Sharing out the kinetic energy in H₇⁶⁺ as a piece of the square lattice

Nuclei 1–7, each of charge 1, are fixed in the xy plane at (0,1), (1,0), (1,1), (1,2), (2,2), (2,3) and (3,2), in units of 0.5. An electron in ℝ³, at distances r₁, …, r₇ from them, has H = −½Δ − 1/r₁ − … − 1/r₇ in atomic units. How well do fragments of fewer than 7 nuclei bound its ground energy E from below?

Bounds are rounded outwards (lower ones down, upper ones up). Gaps, and the percentages of them closed, come from the printed bounds.

The point group C₂v makes the sites within {1,6}, {2,7} and {3,5} equivalent. The distances are
site | to 1 | to 2 | to 3 | to 4 | to 5 | to 6 | to 7
1 | 0 | 0.707 | 0.5 | 0.707 | 1.12 | 1.41 | 1.58
2 | 0.707 | 0 | 0.5 | 1 | 1.12 | 1.58 | 1.41
3 | 0.5 | 0.5 | 0 | 0.5 | 0.707 | 1.12 | 1.12
4 | 0.707 | 1 | 0.5 | 0 | 0.5 | 0.707 | 1

If H is an average of Hamiltonians with charges on fewer sites, E is at least the average of their ground energies, since H's ground state is a trial state for each of these fragments. If each fragment's weight is shared among its images under C₂v, it's enough to match the total charges 2 on {1,6}, 2 on {2,7}, 2 on {3,5} and 1 on {4}. Single atoms do best with charge 7 each and the weights 2/7, 2/7, 2/7 and 1/7, which gives E ≥ −24.5. For more sites, a search with linear programs picks weights, and charges in steps of 0.5. Beyond pairs it skips some sets of sites, favouring the most spread out. Pairs are certified in spheroidal coordinates, larger fragments by Birman–Schwinger.

With nearest-neighbour pairs:
−½Δ − 5/r₁ − 2/r₃ (sites 0.5 apart) ≥ −16.62, weight 2/5
−½Δ − 5/r₂ − 2/r₃ (sites 0.5 apart) ≥ −16.62, weight 2/5
−½Δ − 2/r₃ − 5/r₄ (sites 0.5 apart) ≥ −16.62, weight 1/5
The charges add up: (2/5)(5) = 2 on {1,6}; (2/5)(5) = 2 on {2,7}; (2/5)(2) + (2/5)(2) + (1/5)(2) = 2 on {3,5}; (1/5)(5) = 1 on {4}. So E ≥ −(2/5)(16.62) − (2/5)(16.62) − (1/5)(16.62) ≥ −16.62.

With all pairs:
−½Δ − 3.5/r₁ − 3.5/r₅ (sites 1.12 apart) ≥ −9.85, weight 3/7
−½Δ − 3.5/r₁ − 3.5/r₇ (sites 1.58 apart) ≥ −8.55, weight 1/7
−½Δ − 3.5/r₂ − 3.5/r₄ (sites 1 apart) ≥ −10.38, weight 2/7
−½Δ − 3.5/r₂ − 3.5/r₅ (sites 1.12 apart) ≥ −9.85, weight 1/7
The charges add up: (3/7)(3.5) + (1/7)(3.5) = 2 on {1,6}; (1/7)(3.5) + (2/7)(3.5) + (1/7)(3.5) = 2 on {2,7}; (3/7)(3.5) + (1/7)(3.5) = 2 on {3,5}; (2/7)(3.5) = 1 on {4}. So E ≥ −(3/7)(9.85) − (1/7)(8.55) − (2/7)(10.38) − (1/7)(9.85) ≥ −9.82.

With triples:
−½Δ − 2.5/r₁ − 1.5/r₂ − 3/r₅ (sites 0.707, 1.12, 1.12 apart) ≥ −8.76, weight 32/95
−½Δ − 2/r₁ − 1/r₃ − 2.5/r₅ (sites 0.5, 1.12, 0.707 apart) ≥ −6.90, weight 12/95
−½Δ − 2/r₁ − 1.5/r₃ − 2.5/r₅ ≥ −7.94, weight 13/95
−½Δ − 2.5/r₁ − 2.5/r₄ − 3/r₇ (sites 0.707, 1.58, 1 apart) ≥ −10.01, weight 24/95
−½Δ − 2.5/r₂ − 2.5/r₄ − 2.5/r₇ (sites 1, 1.41, 1 apart) ≥ −8.75, weight 14/95
The charges add up: (32/95)(2.5) + (12/95)(2) + (13/95)(2) + (24/95)(2.5) = 2 on {1,6}; (32/95)(1.5) + (24/95)(3) + (14/95)(5) = 2 on {2,7}; (32/95)(3) + (12/95)(3.5) + (13/95)(4) = 2 on {3,5}; (24/95)(2.5) + (14/95)(2.5) = 1 on {4}. So E ≥ −(32/95)(8.76) − (12/95)(6.90) − (13/95)(7.94) − (24/95)(10.01) − (14/95)(8.75) ≥ −8.73.

With quadruples:
−½Δ − 1/r₁ − 2/r₂ − 2/r₄ − 2.5/r₇ (sites 0.707, 0.707, 1.58, 1, 1.41, 1 apart) ≥ −8.37, weight 2/19
−½Δ − 1/r₁ − 2/r₂ − 2.5/r₄ − 2.5/r₇ ≥ −9.41, weight 2/19
−½Δ − 1.5/r₁ − 2/r₂ − 2.5/r₄ − 3/r₇ ≥ −10.77, weight 4/19
−½Δ − 1/r₁ − 2/r₃ − 1.5/r₅ − 1.5/r₆ (sites 0.5, 1.12, 1.41, 0.707, 1.12, 0.5 apart) ≥ −7.42, weight 10/19
−½Δ − 1.5/r₁ − 1.5/r₃ − 1.5/r₅ − 1.5/r₆ ≥ −7.12, weight 1/19
The charges add up: (2/19)(1) + (2/19)(1) + (4/19)(1.5) + (10/19)(2.5) + (1/19)(3) = 2 on {1,6}; (2/19)(4.5) + (2/19)(4.5) + (4/19)(5) = 2 on {2,7}; (10/19)(3.5) + (1/19)(3) = 2 on {3,5}; (2/19)(2) + (2/19)(2.5) + (4/19)(2.5) = 1 on {4}. So E ≥ −(2/19)(8.37) − (2/19)(9.41) − (4/19)(10.77) − (10/19)(7.42) − (1/19)(7.12) ≥ −8.42.

All 7 nuclei together, with 12 Sturmian shells each, give −8.1581 ≤ E ≤ −8.1548 in 2.5 s. Gaps are measured from −8.1548.
fragments | site sets tried | lower | gap/(−E) | previous gap closed | added time
atoms | 4 | −24.5 | 200% | – | –
nearest-neighbour pairs | 3 | −16.62 | 104% | 48% | 0.4 s
all pairs | 12 | −9.82 | 20% | 80% | 0.4 s
triples | 13 | −8.73 | 7.1% | 65% | 16 s
quadruples | 9 | −8.42 | 3.3% | 54% | 29 s

By weight, the chosen pairs are 1.15 apart, against 0.905 over all 21 pairs. Searching again without one pair and its equivalents takes −9.82 to −10.31 for {2,4}, −10.08 for {1,5}, −9.87 for {1,7} and −9.87 for {2,5}. The pair bound lets each fragment choose its own state, with these uncertified moments:
state | ⟨−½Δ⟩ | ⟨1/r⟩ at 1,6 | ⟨1/r⟩ at 2,7 | ⟨1/r⟩ at 3,5 | ⟨1/r⟩ at 4
{1,5}, charges 3.5, 3.5 | 5.38 | 2.18 | – | 2.18 | –
{1,7}, charges 3.5, 3.5 | 5.51 | 2.01 | 2.01 | – | –
{2,4}, charges 3.5, 3.5 | 5.50 | – | 2.27 | – | 2.27
{2,5}, charges 3.5, 3.5 | 5.38 | – | 2.18 | 2.18 | –
all 7 | 2.8 | 1.35 | 1.23 | 1.91 | 1.98
On average they pay 5.43 of kinetic energy for 15.3 of attraction, where the real state pays 2.8 for 11.0.